Lowest level of a nonomino with repulsive, free and hard walls

· A B C
D E F G
H I · ·

In the union of these 9 unit squares, a particle has the energy ∫|∇ψ|² + ∮αψ², so that ∂ψ/∂n + αψ = 0 on the boundary. Here α = ∞ (hard, ψ = 0) along the right of I; α = 0 (free, or Neumann) along the left of A; and α = 5 on every other wall. Bound the lowest eigenvalue λ, in the continuum. How does λ respond to a change of one wall?

Bounds are rounded outwards (lower ones down, upper ones up). Gaps come from the printed bounds.

Along a straight run of squares, the energy per unit probability is at least the lowest level of an interval with the same length and end coefficients.

direction | runs | length | α at the ends | level ≥
along x | ABC | 3 | 0, 5 | 0.241
along x | DEFG | 4 | 5, 5 | 0.510
along x | HI | 2 | 5, ∞ | 2.048
along y | AEI | 3 | 5, 5 | 0.856
along y | BF, CG, DH | 2 | 5, 5 | 1.726

No square's two runs are cheaper than A's, so slicing gives λ ≥ 1.097.

From above, try a piecewise bilinear ψ with these corner values:

 ·  4  5  4  1
 0  9 20 16  3
 3 12  0  5  1
 1  2  0  ·  ·

Summed over A to I, ∫|∇ψ|² = (916 + 1140 + 778 + 540 + 964 + 1524 + 768 + 430 + 544)/6 = 3802/3 and ∫ψ² = (3682 + 5124 + 1660 + 1566 + 4132 + 4524 + 1770 + 928 + 688)/36 = 12037/18. The integral of ψ² is 113 where α = 5. So λ ≤ 32982/12037 ≤ 2.741.

Hersch's method gives each shared edge its own number p, and adds p∫ψ² over that edge to the energy on one side and −p∫ψ² on the other, which changes nothing in total. Each square then separates into intervals with these Robin coefficients at their ends (α at walls), and λ is at least the lowest square's level. The table gives each interval's two coefficients and its ground state, with rounded constants and coordinates measured within the square, and adds up the exact levels, each rounded down.

square | x ends: ground state | y ends: ground state | level ≥
A | (0, 0.13): cos(0.353x) | (0.07, 5): sin(1.36(1−y) + 0.27) | 0.124 + 1.842 = 1.966
B | (−0.13, 0.74): cos(0.652x + 0.20) | (−0.11, 5): sin(1.24(1−y) + 0.24) | 0.424 + 1.535 = 1.959
C | (−0.74, 5): sin(0.479(1−x) + 0.095) | (0.01, 5): sin(1.32(1−y) + 0.26) | 0.229 + 1.742 = 1.971
D | (5, −1.03): sinh(0.719x + 0.14) | (0.5, 5): sin(1.57(1−y) + 0.30) | −0.518 + 2.476 = 1.958
E | (1.03, 0.39): cos(1.10x − 0.75) | (1.22, −0.07): cos(0.871y − 0.95) | 1.201 + 0.758 = 1.959
F | (−0.39, 0.73): sin(0.223(1−x) + 0.30) | (5, 0.11): sin(1.38y + 0.27) | 0.049 + 1.906 = 1.955
G | (−0.73, 5): sin(0.503(1−x) + 0.10) | (5, −0.01): sin(1.31y + 0.26) | 0.253 + 1.709 = 1.962
H | (5, −0.3): sin(1.09x + 0.21) | (5, −0.5): sin(0.880y + 0.17) | 1.182 + 0.774 = 1.956
I | (0.3, ∞): sin(1.74(1−x)) | (5, −1.22): sinh(1.03y + 0.21) | 3.032 − 1.065 = 1.967

Hence λ ≥ 1.955, set by F. Subdividing tightens this. Each row below uses the optimal p on its grid for the lower bound, and Rayleigh–Ritz with piecewise biquadratic functions for the upper one. Graded parts grow as 1:3:5:… from both ends.

parts per side | numbers p | functions | lower | upper | gap/upper | time
1 | 11 | 48 | 1.961 | 2.204 | 11% | 7 ms
2 equal | 58 | 168 | 2.027 | 2.162 | 6.2% | 10 ms
4 graded | 260 | 624 | 2.080 | 2.133 | 2.5% | 30 ms
8 graded | 1096 | 2400 | 2.103 | 2.124 | 0.99% | 90 ms
16 graded | 4496 | 9408 | 2.1131 | 2.1207 | 0.36% | 0.4 s

With a single wall changed, the same two methods give these enclosures of λ, for seven of the eight walls.

wall | α | lower | upper
left of A | 0 → ∞ | 2.472 | 2.490
right of I | ∞ → 0 | 1.852 | 1.856
top of D | 5 → 0 | 1.836 | 1.845
left of DH | 5 → 0 | 1.835 | 1.845
right of CG | 5 → 0 | 1.811 | 1.818
bottom of HI | 5 → 0 | 1.939 | 1.951
top of ABC | 5 → 0 | 0.8989 | 0.9031